Proving Temple's hypothesis for ¹A₁, ³A₁ and ³B₂ in BeH₂⁴⁺ (isosceles triangle with apex angle 90°, R = 0.8 bohr)

Two electrons move in the continuum around fixed nuclei: H(1) and H(2) are each a distance R from Be, at an angle of 90°, where R = 0.8. In atomic units Ĥ = h₁ + h₂ + 1/r₁₂, with h = −∇²/2 − 1/r_H(1) − 4/r_Be − 1/r_H(2). Energies omit the nuclear repulsion, 2·4/0.8 + 1/1.131 ≈ 10.884. The point group is C2v, with H(1) at (0, 0.57, −0.38), Be at (0, 0, 0.19) and H(2) at (0, −0.57, −0.38). In each of the sectors ¹A₁ (totally symmetric), ³A₁ and ³B₂ (transforming like y), the levels are E₀ ≤ E₁ ≤ …, with each multiplet counted once. How much repulsion must a bound on E₁ keep for Temple's inequality to bound E₀?

Bounds are rounded outwards (lower ones and ρ down, upper ones up). Gaps and widths come from the printed numbers, and the gaps are rounded up.

For a normalized ψ of K symmetrized correlated Gaussians, λ = ⟨Ĥ⟩ is an upper bound and r = (Ĥ − λ)ψ is the residual. If λ < ρ ≤ E₁, then (Ĥ − E₀)(Ĥ − ρ) ≥ 0, which gives Temple's E₀ ≥ λ − ‖r‖²/(ρ − λ). Even with half its kinetic energy, h is certified to stay above −19.1. So with T the electrons' kinetic energy and any s > 0, Ĥ + c ≥ (T + s)/2 for c = 38.2 + s/2. Dividing the product by Ĥ + c discounts the residual's short wavelengths, and gives the weighted bound E₀ ≥ λ − μ(ρ + c)/(ρ − λ) for a certified μ ≥ 2⟨r|(T + s)⁻¹|r⟩. Both norms are rounded up far enough to cover the rounding of λ.

The states of h below −1.47 are counted by the eigenvalues above 1 of its Birman–Schwinger kernel. Expanding that in 1518 Sturmians, with a bound on the rest, shows that eigenvalue number 15 is at most 0.892, so there are only 14: 7×a₁ + 3×b₂ + 3×b₁ + a₂. Gaussian orbitals |i⟩ approximate those, and 3×b₂ + 3×b₁ + 6×a₁ + a₂ more, marked °, allow for correlation. Bounds on their residuals prove h ≥ Σ eᵢ|i⟩⟨i| − 1.47(1 − P), where P projects on all 27. These are the main ones used below, with their radius about the centre of charge, their mean inverse distance from each kind of centre (which shows where they sit) and their e:

orbital | √⟨r²⟩ | ⟨1/r_H(1)⟩ | ⟨1/r_Be⟩ | e
1a₁ | 0.457 | 1.29 | 3.99 | −10.527
2a₁ | 0.989 | 1.38 | 1.38 | −4.443
1b₂ | 1.02 | 1.32 | 1.24 | −4.242
3a₁ | 1.4 | 0.72 | 1.16 | −3.352
2b₂ | 1.8 | 0.74 | 0.71 | −2.097
4a₁ | 1.9 | 0.71 | 0.66 | −2.063
5a₁ | 2.1 | 0.62 | 0.65 | −1.949
3b₂ | 2.4 | 0.58 | 0.59 | −1.891
7a₁ | 2.9 | 0.41 | 0.56 | −1.636
4b₂° | 1.9 | 0.81 | 1.02 | −0.743
8a₁° | 1.8 | 1.19 | 1.06 | −0.684
9a₁° | 2.2 | 0.70 | 0.93 | −0.598
5b₂° | 1.6 | 1.66 | 1.05 | −0.518
11a₁° | 1.5 | 1.11 | 1.18 | −0.346
12a₁° | 0.79 | 1.62 | 2.55 | 3.111
13a₁° | 0.75 | 1.18 | 6.00 | 6.644

Without repulsion a configuration has its bare energy, the sum of its e. A state with an electron outside P is only known to lie above −10.527 − 1.47 = −11.997, a ceiling on every bound from these orbitals. Bazley's projection restores part of the repulsion: by Cauchy–Schwarz, 1/r₁₂ is at least the operator that is (Q r₁₂ Q)⁻¹ on a set Q of configurations and 0 elsewhere, so that replacement lowers every level. A bound is set either by an eigenvalue of the matrix inside Q or by something left outside. Q starts from the lowest two configurations. Each later step adds the lowest one outside if that holds the bound down, and otherwise the one that gains most at that step. The first few give a certificate: with their bare energies D on a diagonal and a rounded matrix M ≥ Q r₁₂ Q, completing squares in D + M⁻¹ − x leaves as many negative ones as there are eigenvalues below x. That is done with the exact M⁻¹ and shown rounded, without terms under 0.0005, and rounding M and x can leave it a little below the table's row for the same configurations. The conclusions use each table's last row, and not these short certificates. Each table also shows how far below λ the two bounds on E₀ fall with that ρ, rounded up.

¹A₁ has 13·14/2 (a₁⊗a₁) + 6·7/2 (b₂⊗b₂) + 6·7/2 (b₁⊗b₁) + 2·3/2 (a₂⊗a₂) = 136 configurations. With K = 128 (11 s), λ = −18.7020100, ‖r‖² = 1.23, s = 10, c = 43.2 and μ = 4.12×10⁻⁶.

added to Q | its bare energy | ρ set by | ρ | ρ − λ | Temple gap | weighted gap
nothing |  | 1a₁ 2a₁ | −14.970 | 3.7320100 | 0.330 | 0.0000312
(1a₁)² | −10.527 − 10.527 = −21.054 | 1a₁ 2a₁ | −14.970 | 3.7320100 | 0.330 | 0.0000312
1a₁ 2a₁ | −10.527 − 4.443 = −14.970 | Q's matrix | −13.944 | 4.7580100 | 0.259 | 0.0000254
1a₁ 8a₁° | −10.527 − 0.684 = −11.211 | Q's matrix | −13.919 | 4.7830100 | 0.258 | 0.0000253
1a₁ 5a₁ | −10.527 − 1.949 = −12.476 | Q's matrix | −13.893 | 4.8090100 | 0.256 | 0.0000252
1a₁ 12a₁° | −10.527 + 3.111 = −7.416 | 1a₁ 3a₁ | −13.879 | 4.8230100 | 0.256 | 0.0000251
1a₁ 3a₁ | −10.527 − 3.352 = −13.879 | Q's matrix | −13.868 | 4.8340100 | 0.255 | 0.0000250
all 136 |  | Q's matrix | −13.752 | 4.9500100 | 0.249 | 0.0000246

Dropping the repulsion already gives ρ > λ. For the first three, with x = −13.921:

rows of M | rows of M⁻¹, to four decimals | diagonal of D + M⁻¹ − x
0.546  −0.114  −0.040 | 1.8846  0.2281  0.0740 | −5.2484
−0.114  1.007  −0.201 | 0.2281  1.0456  0.1339 | −0.0034
−0.040  −0.201  1.638 | 0.0740  0.1339  0.6287 | 3.3387

The quadratic form is about −5.248(v₁ − 0.043v₂ − 0.014v₃)² + 3.340(v₃ + 0.041v₂)² + 0.0009v₂². Outside Q nothing is below 1a₁ 3a₁ at −13.879, so E₁ ≥ −13.921, against the table's −13.919.

³A₁ has 13·12/2 (a₁⊗a₁) + 6·5/2 (b₂⊗b₂) + 6·5/2 (b₁⊗b₁) + 2·1/2 (a₂⊗a₂) = 109 configurations. With K = 256 (36 s), λ = −13.945902, ‖r‖² = 0.853, s = 10, c = 43.2 and μ = 7.45×10⁻⁶.

added to Q | its bare energy | ρ set by | ρ | ρ − λ | Temple gap | weighted gap
nothing |  | 1a₁ 3a₁ | −13.879 | 0.066902 | 12.8 | 0.003266
1a₁ 2a₁ | −10.527 − 4.443 = −14.970 | 1a₁ 3a₁ | −13.879 | 0.066902 | 12.8 | 0.003266
1a₁ 3a₁ | −10.527 − 3.352 = −13.879 | Q's matrix | −13.115 | 0.830902 | 1.03 | 0.000270
1a₁ 7a₁ | −10.527 − 1.636 = −12.163 | Q's matrix | −13.093 | 0.852902 | 1.01 | 0.000263
1a₁ 9a₁° | −10.527 − 0.598 = −11.125 | Q's matrix | −13.073 | 0.872902 | 0.978 | 0.000258
1a₁ 13a₁° | −10.527 + 6.644 = −3.883 | Q's matrix | −13.066 | 0.879902 | 0.970 | 0.000256
1a₁ 11a₁° | −10.527 − 0.346 = −10.873 | Q's matrix | −13.061 | 0.884902 | 0.964 | 0.000254
all 109 |  | Q's matrix | −13.028 | 0.917902 | 0.930 | 0.000245

Dropping the repulsion already gives ρ > λ. For the first three, with x = −13.095:

rows of M | rows of M⁻¹, to four decimals | diagonal of D + M⁻¹ − x
1.103  −0.071  −0.009 | 0.9100  0.0518  0.0101 | −0.9650
−0.071  1.318  −0.364 | 0.0518  0.7914  0.1081 | 0.0074
−0.009  −0.364  2.669 | 0.0101  0.1081  0.3894 | 1.3214

The quadratic form is about 1.321(v₃ + 0.008v₁ + 0.082v₂)² − 0.965(v₁ − 0.053v₂)² + 0.0012v₂². Outside Q nothing is below 1a₁ 4a₁ at −12.590, so E₁ ≥ −13.095, against the table's −13.093.

³B₂ has 13·6 (a₁⊗b₂) + 6·2 (b₁⊗a₂) = 90 configurations. With K = 256 (35 s), λ = −13.7271087, ‖r‖² = 0.720, s = 10, c = 43.2 and μ = 5.06×10⁻⁶.

added to Q | its bare energy | ρ set by | ρ | ρ − λ | Temple gap | weighted gap
nothing |  | 1a₁ 2b₂ | −12.624 | 1.1031087 | 0.653 | 0.0001403
1a₁ 1b₂ | −10.527 − 4.242 = −14.769 | 1a₁ 2b₂ | −12.624 | 1.1031087 | 0.653 | 0.0001403
1a₁ 2b₂ | −10.527 − 2.097 = −12.624 | 1a₁ 3b₂ | −12.418 | 1.3091087 | 0.550 | 0.0001190
1a₁ 3b₂ | −10.527 − 1.891 = −12.418 | Q's matrix | −12.036 | 1.6911087 | 0.426 | 0.0000933
1a₁ 5b₂° | −10.527 − 0.518 = −11.045 | Q's matrix | −12.020 | 1.7071087 | 0.422 | 0.0000925
1a₁ 4b₂° | −10.527 − 0.743 = −11.270 | Q's matrix | −12.000 | 1.7271087 | 0.417 | 0.0000915
1b₂ 12a₁° | −4.242 + 3.111 = −1.131 | Q's matrix | −11.998 | 1.7291087 | 0.417 | 0.0000914
all 90 |  | ceiling | −11.997 | 1.7301087 | 0.417 | 0.0000913

Dropping the repulsion already gives ρ > λ. For the first three, with x = −12.037:

rows of M | rows of M⁻¹, to four decimals | diagonal of D + M⁻¹ − x
1.090  −0.043  −0.269 | 0.9457  0.0232  0.1107 | −1.7863
−0.043  1.702  0.011 | 0.0232  0.5881  −0.0001 | 0.0011
−0.269  0.011  2.295 | 0.1107  −0.0001  0.4487 | 0.0677

The quadratic form is about −1.786(v₁ − 0.013v₂ − 0.062v₃)² + 0.0746(v₃ + 0.018v₂)² + 0.0014v₂². Outside Q nothing is below the ceiling at −11.997, so E₁ ≥ −12.037, against the table's −12.036.

Below, E₀ is enclosed by λ and the smallest gap. Separate Ritz calculations bound E₁ from above. The width of E₀'s enclosure is given relative to the ionization energy (the ion's ground energy, from a separate trial function, less this level's upper bound: −10.525 + 18.702 = 8.177 for ¹A₁, −10.525 + 13.945 = 3.420 for ³A₁, −10.525 + 13.727 = 3.202 for ³B₂).

sector | leading configurations of E₀ → E₁ (uncertified) | E₀ | width | E₁ | E₁ − E₀
¹A₁ | (1a₁)² (98%) → 1a₁ 2a₁ (95%) | [−18.7020346, −18.7020100] | 0.00030% | [−13.752, −13.696] | [4.950, 5.007]
³A₁ | 1a₁ 2a₁ (98%) → 1a₁ 3a₁ (97%) | [−13.946147, −13.945902] | 0.0072% | [−13.028, −13.017] | [0.917, 0.930]
³B₂ | 1a₁ 1b₂ (98%) → not identified | [−13.7272000, −13.7271087] | 0.0029% | [−11.997, −11.945] | [1.730, 1.783]

The second Ritz value of ψ's Gaussians, −13.599 in ¹A₁ and −11.918 in ³B₂, is above E₁ and would be a false ρ. The lowest triplet is ³A₁, as the same methods give ³B₂ ≥ −13.7272000, ³B₁ ≥ −13.268 and at least −11.997 in every other sector.